Quantum bond vibrations in an acyclic C₁₁H₁₃⁻ skeleton

In a Su–Schrieffer–Heeger model without Coulomb terms, 12 π electrons in all, each of spin ½, move on 11 carbon atoms, bonded along 1–2–3–4–5–6–7–8–9, 4–10–11. The one-electron matrix h has −t on each of the 10 bonds, and each t is the coordinate of its own untruncated oscillator, with the potential (t − 1)²/κ and the quantum ω. In units of an unstrained bond's hopping, κ = 0.5 and ω = 0.1. Enclose the ground energy E, counted from the free oscillators' zero-point energy.

Bounds are rounded outwards (lower ones down, upper ones up), and both terms of a bond's energy are rounded so as to lower it. The tables' gaps come from the printed numbers.

At t = 1, det(x + h) = x(x − 1)(x + 1)(x⁸ − 9x⁶ + 26x⁴ − 26x² + 5). The occupied Hückel levels are −2.070, −1.669, −1.297, −1.000, −0.499, 0, which before rounding give −13.069. A Lewis structure that doubles 2–3, 4–5, 6–7, 8–9, 10–11, at t = 1.5, gives E ≤ −5·2.5 = −12.5.

At any geometry the electrons' energy is at least −tr|X| + μ, with X = h − μ, and tr|X| ≤ tr(A + XA⁻¹X)/2 for every matrix A > 0. That is quadratic in the t's, so H lies above a set of softened harmonic oscillators. For μ = 0 and a diagonal A, each atom adds −A/2. A bond gains −ct², with c the mean of 1/A on its two atoms, and its ground energy is −c/(1 − κc) + (ω/2)(√(1 − κc) − 1).
A = 1.9, as in McClelland's bound, gives E ≥ −11·0.95 − 10(0.7143 + 0.0071) = −17.664. Better, take A = 1.4 on the three atoms with one bond, 1.9 on the seven atoms with two bonds and 2.3 on the one atom with three bonds:
three bonds of type 1–2: c = 165/266, 1 − κc = 367/532, energy −0.8992 − 0.0085
four bonds of type 2–2: c = 10/19, 1 − κc = 14/19, energy −0.7143 − 0.0071
three bonds of type 2–3: c = 210/437, 1 − κc = 332/437, energy −0.6326 − 0.0065
So E ≥ −(3·1.4 + 7·1.9 + 1·2.3)/2 − 3·0.9077 − 4·0.7214 − 3·0.6391 = −17.426.

From above, relaxing the bonds to t = 1 + κp, with p the bond order, moves the levels to −2.68, −2.21, −1.76, −1.40, −0.76, 0, at an elastic cost of 2.278. From the unrounded levels, that determinant gives E ≤ −15.328, and mixing in states with one phonon and one electron–hole pair gives E ≤ −15.354 (10 ms). The unrounded levels' HOMO–LUMO gap goes from 0.499 to 0.760. The tables give upper minus lower bound relative to the upper bound's gain over Hückel, here 2.285. The choice A = |X|, with μ at the Fermi level, makes the inequality exact at one geometry. At the relaxed one its diagonal is 1.27, 1.84, 1.58, 2.02, 1.62, 1.75, 1.63, 1.83, 1.29, 1.79, 1.36. The first two rows are worked above, and each later bound is a separate certificate with a full matrix A.
A | E ≥ | gap
a number | −17.664 | 101%
by number of bonds | −17.426 | 91%
|X| with every t ≈ 1.33 | −15.643 | 13%
|X| at the relaxed geometry | −15.465 | 4.9%
optimized (20 ms) | −15.461 | 4.7%

At the relaxed geometry the comparison potential touches the true one and is convex, so for classical nuclei that geometry is the global minimum (to 10⁻⁶ in energy). The optimized A leaves frequencies of 0.60, 0.62, 0.65, 0.68, 0.71, 0.78, 0.82, 0.84, 0.85, 0.87 times ω. Against the determinant it loses 0.133, 2.9% of that in the potential's minimum and 97.1% in zero-point energy, while the phonon admixture gains 0.026. Uncertified:
bonds | Hückel p | relaxed t | mean t in the lower bound
1–2 | 0.82 | 1.42 | 1.42
2–3 | 0.55 | 1.25 | 1.25
3–4 | 0.62 | 1.33 | 1.32
4–5 | 0.56 | 1.28 | 1.28
4–10 | 0.42 | 1.18 | 1.19
5–6 | 0.63 | 1.31 | 1.31
6–7 | 0.67 | 1.35 | 1.34
7–8 | 0.54 | 1.24 | 1.25
8–9 | 0.82 | 1.43 | 1.42
10–11 | 0.90 | 1.46 | 1.46

one change | range of relaxed t | E ≥, relaxed A | E ≥, optimized A | E ≤ | gap
ω = 0.03 | as above | −15.370 | −15.369 | −15.336 | 1.5%
ω = 0.3 | as above | −15.738 | −15.707 | −15.399 | 13%
ω = 0.5 | as above | −16.012 | −15.935 | −15.435 | 21%
ω = 1 | as above | −16.695 | −16.460 | −15.507 | 39%
κ = 0.1 | 1.04 to 1.09 | −13.549 | −13.549 | −13.524 | 5.5%
κ = 0.2 | 1.08 to 1.18 | −14.029 | −14.028 | −13.980 | 5.3%
κ = 0.3 | 1.12 to 1.28 | −14.507 | −14.506 | −14.437 | 5.0%
κ = 1.2 | 1.36 to 2.14 | unstable | −18.823 | −18.597 | 4.1%
κ = 1.5 | 1.42 to 2.44 | unstable | −20.290 | −20.002 | 4.2%